Fermions at fillings 1/3, 3/7 and 3/4 of the lowest Landau level, with V₁ = 1, V₃ = 0.3, V₅ = 0.1 and V₇ = 0.3

Spin-polarized fermions on the infinite plane are confined to the lowest Landau level, with ν particles per flux quantum. A pair with relative angular momentum m costs Vₘ, with V₁ = 1, V₃ = 0.3, V₅ = 0.1 and V₇ = 0.3, and all others zero. We bound e, the least energy per particle, in this projected model.

Bounds are rounded outwards: lower ones down, and upper ones (the trial states' energies) up. Gaps and percentages come from the printed numbers.

The guiding centres Rⱼ have a structure factor s = ⟨|Σⱼ exp(ik·Rⱼ)|²⟩/N ≥ 0, averaged over angles and without the mean density's peak. Write x = k² and [f] = ∫s f exp(−x/2) dx. A particle has on average aₘ = 2ν − 2(−1)ᵐ + [Lₘ] ≥ 0 partners of relative angular momentum m, with Laguerre's Lₘ(x). The statistics make aₘ = 0 for even m. Pairs of holes can't be negative in number either, so aₘ ≥ 8 − 4/ν for odd m. With U = L₁ + 0.3L₃ + 0.1L₅ + 0.3L₇ = 17/10 − (9/2)x + (41/10)x² − (59/30)x³ + (11/24)x⁴ − (4/75)x⁵ + (7/2400)x⁶ − (1/16800)x⁷, e = ½ΣVₘaₘ = 1.7ν + 1.7 + [U]/2. Since s ≥ 0, any W ≤ U has [W] ≤ [U]. A certificate is a W whose moment the constraints bound from below. Interval arithmetic proves each inequality for all x > 0.

Those are the pair constraints. For three-fermion operators O, ⟨O†O + OO†⟩ ≥ 0 gives matrix conditions on the same unknowns. T2 is for a pair with odd m and a hole with angular momentum j about it, up to some m + j. Its diagonal is aₘ/4 + [ψ] ≥ 1, where ψ = 2(i!/(i + l)!) xˡ Lᵢ⁽ˡ⁾(x)² exp(−x/2), i = min(m, j) and l = |m − j|. T1 is for three particles, up to some total angular momentum, and starts with 3a₁ + a₃ ≥ 16 − 16/(3ν).

ν = 1/3. Use T2 for m = 3 and j = 6, with ψ = (1/60)x³(20 − 15x + 3x² − (1/6)x³)² exp(−x/2). The optimum with pair constraints alone violates it, with a₃/4 + [ψ] = 0.862.
W = −1.034L₀ + 0.312L₁ − 0.468L₂ + 0.0085L₃ − 0.198L₄ − 0.068L₆ + 0.263L₇ − 0.011L₈ + 0.034ψ = −1.1955 + 0.0455x + 2.5645x²/2 − 6.4455x³/6 + 7.217x⁴/24 − 4.499x⁵/120 + 1.465x⁶/720 − 0.175x⁷/5040 − 0.011x⁸/40320 + 0.034ψ ≤ U

x | 0.5 | 1 | 2.2 | 4.1 | 8.5 | 15
U | 0.256 | −0.259 | −0.993 | −2.954 | −12.80 | −25.22
W | −0.959 | −0.656 | −0.994 | −2.956 | −12.81 | −30.49

So [W] = −4.691 + 2.391ν + 0.312a₁ + 0.263a₇ + 0.034(a₃/4 + [ψ] − 1), and e ≥ 34/15 − 1.947 = 959/3000.

ν = 3/7.
W = −1.63L₀ + 0.02L₁ − 0.62L₂ − 0.19L₄ − 0.04L₆ + 0.3L₇ = −2.16 + 0.12x + 3.94x²/2 − 8.94x³/6 + 9.71x⁴/24 − 6.06x⁵/120 + 2.06x⁶/720 − 0.3x⁷/5040 ≤ U

x | 0.5 | 1 | 2 | 2.7 | 4 | 5.6 | 7 | 10
U | 0.256 | −0.259 | −0.828 | −1.498 | −2.875 | −3.605 | −5.259 | −28.54
W | −1.770 | −1.203 | −0.927 | −1.501 | −2.915 | −3.650 | −5.622 | −32.25

So [W] = −5.6 + 4.32ν + 0.02a₁ + 0.3a₇, and e ≥ 17/7 − 328/175 = 97/175.

ν = 3/4.
W = −0.94L₀ + 0.42L₁ − 0.44L₂ + 0.02L₃ − 0.19L₄ − 0.05L₆ + 0.3L₇ = −0.88 − 0.64x + 4.03x²/2 − 8.76x³/6 + 9.56x⁴/24 − 6x⁵/120 + 2.05x⁶/720 − 0.3x⁷/5040 ≤ U

x | 0.5 | 1 | 1.9 | 4 | 6.6 | 10 | 15.5
U | 0.256 | −0.259 | −0.754 | −2.875 | −4.445 | −28.54 | −14.92
W | −0.855 | −0.614 | −0.754 | −3.180 | −4.551 | −30.46 | −15.83

So [W] = −107/75 + 0.42(a₁ − 8/3) + 0.02(a₃ − 8/3) + 0.3(a₇ − 8/3), and e ≥ 2.975 − 107/150 = 1357/600.

Upper bounds come from Hartree–Fock states. Uniform occupation gives 2νΣVₘ, and each density wave adds its direct energy less its exchange. Laughlin's 1/p state has aₘ = 0 for m < p, so its energy is at most the largest that the constraints then allow. Three crystals that converged poorly, and one with nearly the same aₘ as another, are left out.

State | ν = 1/3 | ν = 3/7 | ν = 3/4
uniform occupation | 1.134 | 1.458 | 2.550
stripes | 0.731 (period 3.6) | 1.075 (period 3.5) | 2.419 (period 3.8)
triangular Wigner crystal | 0.682 | 0.998 | 2.417 (of holes)
triangular crystal of 2-particle bubbles | 0.871 | 1.194 | 2.479 (of holes)
triangular crystal of 3-particle bubbles | 1.008 | 1.253 | –
Laughlin fluid | 1.039 (1/3) | – | –
domains of Laughlin's 1/3 and 2/3 | – | 1.563 | –

Optimized lower bounds follow, first from the pair constraints up to a given m, and last with one group of them left out.

Constraints | ν = 1/3 | ν = 3/7 | ν = 3/4 | Time
m ≤ 7 | 0.242 | 0.565 | 2.266 | 0.05 s
m ≤ 11 | 0.312 | 0.607 | 2.298 | 0.06 s
m ≤ 15 | 0.320 | 0.608 | 2.301 | 0.09 s
m ≤ 19 | 0.320 | 0.608 | 2.302 | 0.1 s
pairs and T1 to 15 | 0.320 | 0.648 | 2.302 | 0.3 s
pairs and T2 to 4 | 0.320 | 0.608 | 2.302 | 0.2 s
pairs and T2 to 10 | 0.345 | 0.701 | 2.308 | 0.6 s
pairs and T1 to 15 and T2 to 16 | 0.381 | 0.754 | 2.312 | 1.7 s
m ≤ 19 without aₘ ≥ 0 | −0.056 | 0.437 | 2.302 | –
m ≤ 19 without hole pairs | – | – | 2.104 | –

With gaps relative to the best trial energy:
At ν = 1/3, 0.381 ≤ e ≤ 0.682 (44%); T1 and T2 close 17% of the gap that pairs leave.
At ν = 3/7, 0.754 ≤ e ≤ 0.998 (24%); T1 and T2 close 37% of the gap that pairs leave.
At ν = 3/4, 2.312 ≤ e ≤ 2.417 (4.3%); T1 and T2 close 8.7% of the gap that pairs leave.

The first amplitudes at the relaxations' optima are uncertified, and 0 means under 0.0005.

m | 1 | 3 | 5 | 7
ν = 1/3: aₘ with pair constraints | 0 | 0.71 | 4.29 | 0
with T1 and T2 | 0 | 1.89 | 1.96 | 0
in the best trial state | 0.29 | 1.39 | 2.09 | 1.50
ν = 3/7: aₘ with pair constraints | 0 | 3.37 | 2.06 | 0
with T1 and T2 | 0.30 | 3.13 | 1.65 | 0.36
in the best trial state | 0.74 | 2.22 | 2.08 | 1.27
ν = 3/4: aₘ with pair constraints | 2.67 | 2.67 | 3.39 | 2.67
with T1 and T2 | 2.67 | 2.70 | 3.47 | 2.67
in the best trial state | 2.69 | 2.85 | 3.14 | 3.26